Slowest relaxation of a stirred mixture of 4 species

N particles react by
A + C ⇌ A + D, k = 3 forward, 3 back
A + C ⇌ 2B, k = 12 forward, 27 back
A + D ⇌ 2B, k = 8 forward, 18 back
B + C ⇌ B + D, k = 1 forward, 1 back
2C ⇌ C + D, k = 1 forward, 1 back
2C ⇌ 2D, k = 1 forward, 1 back
C + D ⇌ 2D, k = 2 forward, 2 back
at rates k·nn′/N, or k·n(n − 1)/N for like reactants. Bound the master equation's least nonzero decay rate Δ, over all compositions, as N → ∞.

All bounds are rounded outwards (lower ones down, upper ones up). The percentage width comes from the printed bounds.

Write dp/dt = −Hp/N. Detailed balance holds at A:B:C:D = 3:2:3:3, so H is similar to a sum of positive terms hᵢⱼ, one for each pair of particles. It conserves n(B) + 2n(C) + 2n(D). Two particles: H = [[15,−3,−54], [−3,11,−36], [−12,−8,90]] on AC,AD,BB; H = [[1,−1], [−1,1]] on BC,BD; H = [[4,−1,−2], [−2,3,−4], [−2,−2,6]] on CC,CD,DD; and H = 0 on any other pair. So a pair term has norm at most 100.474.

Upper bounds. The fractions obey a′ = −12ac − 8ad + 45b², b′ = 24ac + 16ad − 90b², c′ = −15ac + 3ad + 27b² − bc + bd − 3c² − cd + 4d², d′ = 3ac − 11ad + 18b² + bc − bd + 3c² + cd − 4d². Near an equilibrium, linear observables are eigenfunctions up to an error of order 1/√N, so each nonzero eigenvalue x of the linearized dynamics is at least Δ. Among the species present, its matrix is minus the Jacobian. For absent species it is instead minus the rate matrix of one such particle in that background, which counts as lost when a reaction leaves two of them. A search for equilibria with low x gave these examples. By composition A:B:C:D,
1:0:0:0 has [[0,0,0,0], [0,0,0,0], [0,0,15,−3], [0,0,−3,11]], x²(x² − 26x + 156) = 0, so Δ ≤ 13 − √13 ≤ 9.395.
0:0:1:1 has [[20,0,0,0], [0,0,0,0], [0,0,7,−7], [0,0,−7,7]]/2, x²(x − 7)(x − 10) = 0, so Δ ≤ 7.
1:4:36:36 has [[720,−360,12,8], [−1440,720,−24,−16], [432,−216,271,−259], [288,−144,−259,267]]/77, x²(5929x² − 152306x + 765020) = 0, so Δ ≤ 6.849.
3:2:3:3 has [[60,−180,36,24], [−120,360,−72,−48], [36,−108,68,−32], [24,−72,−32,56]]/11, x²(121x² − 5984x + 41760) = 0, so Δ ≤ 8.409.
3:4:12:12 has [[240,−360,36,24], [−480,720,−72,−48], [144,−216,133,−97], [96,−144,−97,121]]/31, x²(961x² − 37634x + 220572) = 0, so Δ ≤ 7.176.

Lower bounds. H² sums products of pair terms that coincide (≥ 0), share one particle (T) or are disjoint (R ≥ 0). If T + tR ≥ κH for n particles and some fixed t, averaging over the n-subsets of N particles gives T + tR(n − 3)/(N − 3) ≥ κH(N − 2)/(n − 2). For large N the left side is at most H², so Δ ≥ κ/(n − 2). For n = 3, κ is the least generalized eigenvalue away from the zero mode. On the classes of connected states on which H acts:
AAC,AAD,ABB: H = [[30,−6,−54], [−6,22,−36], [−24,−16,90]], T = [[468,−156,−702], [−156,260,−234], [−312,−104,936]], κ² − 26κ + 156 = 0, κ = 13 − √13
ABC,ABD,BBB: H = [[16,−4,−162], [−4,12,−108], [−12,−8,270]], T = [[1332,832,−29214], [832,604,−19386], [−2164,−1436,48600]], 11κ² − 2019κ + 7019 = 0, κ = 3.545
ACC,ACD,ADD,BBC,BBD: H = [[34,−4,−2,−54,0], [−8,29,−10,−36,−54], [−2,−5,28,0,−36], [−24,−8,0,92,−2], [0,−12,−16,−2,92]], T = [[702,−161,−68,−1098,396], [−322,540,−366,−342,−540], [−68,−183,530,360,−576], [−488,−76,160,1012,68], [176,−120,−256,68,652]], κ = −3.159
BCC,BCD,BDD: H = [[6,−2,−2], [−4,5,−6], [−2,−3,8]], T = [[22,−11,0], [−22,28,−34], [0,−17,34]], 11κ² − 95κ + 187 = 0, κ = (95 − √797)/22
CCC,CCD,CDD,DDD: H = [[12,−2,−2,0], [−6,10,−6,−6], [−6,−6,12,−12], [0,−2,−4,18]], T = [[102,−26,−20,36], [−78,100,−58,−48], [−60,−58,154,−228], [36,−16,−76,240]], κ³ − 32κ² + 323κ − 1024 = 0, κ = 6.557
That proves nothing.
For n = 4, t = 1, κ is the least generalized eigenvalue away from the zero mode. On the worst classes of connected states on which H acts:
ABCC,ABCD,ABDD,BBBC,BBBD: H = [[36,−5,−2,−162,0], [−10,31,−12,−108,−162], [−2,−6,30,0,−108], [−24,−8,0,273,−3], [0,−12,−16,−3,273]], T + R = [[3448,624,−56,−32832,1512], [1248,2568,1208,−20304,−30942], [−56,604,1816,1296,−21330], [−4864,−1504,192,52176,−336], [224,−2292,−3160,−336,51096]], κ = 11.49
ACCC,ACCD,ACDD,ADDD,BBCC,BBCD,BBDD: H = [[57,−5,−2,0,−54,0,0], [−15,51,−12,−6,−36,−54,0], [−6,−12,49,−21,0,−36,−54], [0,−2,−7,51,0,0,−36], [−36,−8,0,0,98,−3,−2], [0,−24,−16,0,−6,97,−8], [0,0,−12,−24,−2,−4,100]], T + R = [[2568,−432,−136,72,−2628,504,216], [−1296,2174,−934,−312,−756,−1890,1368], [−408,−934,2124,−1698,1080,−918,−1440], [72,−104,−566,2226,144,504,−1584], [−1752,−168,240,96,2792,−138,−356], [672,−840,−408,672,−276,2268,−660], [144,304,−320,−1056,−356,−330,2456]], κ = 7.472
BCCC,BCCD,BCDD,BDDD: H = [[15,−3,−2,0], [−9,13,−8,−6], [−6,−8,15,−15], [0,−2,−5,21]], T + R = [[192,−60,−20,48], [−180,206,−134,−36], [−60,−134,284,−390], [48,−12,−130,378]], 186κ³ − 8633κ² + 127106κ − 584336 = 0, κ = 9.254
CCCC,CCCD,CCDD,CDDD,DDDD: H = [[24,−3,−2,0,0], [−12,21,−8,−6,0], [−12,−12,22,−15,−12], [0,−6,−10,27,−24], [0,0,−2,−6,36]], T + R = [[504,−102,−52,48,24], [−408,486,−216,−120,240], [−312,−324,632,−486,−240], [192,−120,−324,858,−1200], [24,60,−40,−300,1176]], 11κ⁴ − 1134κ³ + 42216κ² − 668504κ + 3755216 = 0, κ = 13.49
So Δ ≥ 3.73.

Lower bounds on Δ as n grows. Knabe's version uses only the n-particle gap ε and the pair term's norm, and the other columns are κ/(n − 2):
n | largest matrix | gap ε of H ≥ | Knabe (ε − 100.474)/(n − 2) | t = 0 | t = 1 | t = 100 | seconds
3 | 5 | 8 | none | fails (≈ −3.2) | fails (≈ −3.2) | fails (≈ −3.2) | 0.03
4 | 7 | 15.44 | none | 1.55 | 3.73 | 4.80 | 0.08
5 | 9 | 22.57 | none | 3.32 | 5.32 | 5.47 | 0.1
7 | 15 | 36.64 | none | 4.75 | 5.95 | 6.05 | 0.1
10 | 26 | 57.67 | none | 5.52 | 6.32 | 6.39 | 0.2
15 | 51 | 92.69 | none | 5.95 | 6.58 | 6.62 | 0.4
25 | 126 | 162.6 | 2.70 | 6.22 | 6.73 | 6.785 | 2

So 6.785 ≤ Δ ≤ 6.849, a width of 0.93% of the upper bound. A worst state (uncertified) at n = 25, t = 100 has mean composition ≈0:4:48:48%, against 1:5:47:47% for the best equilibrium above.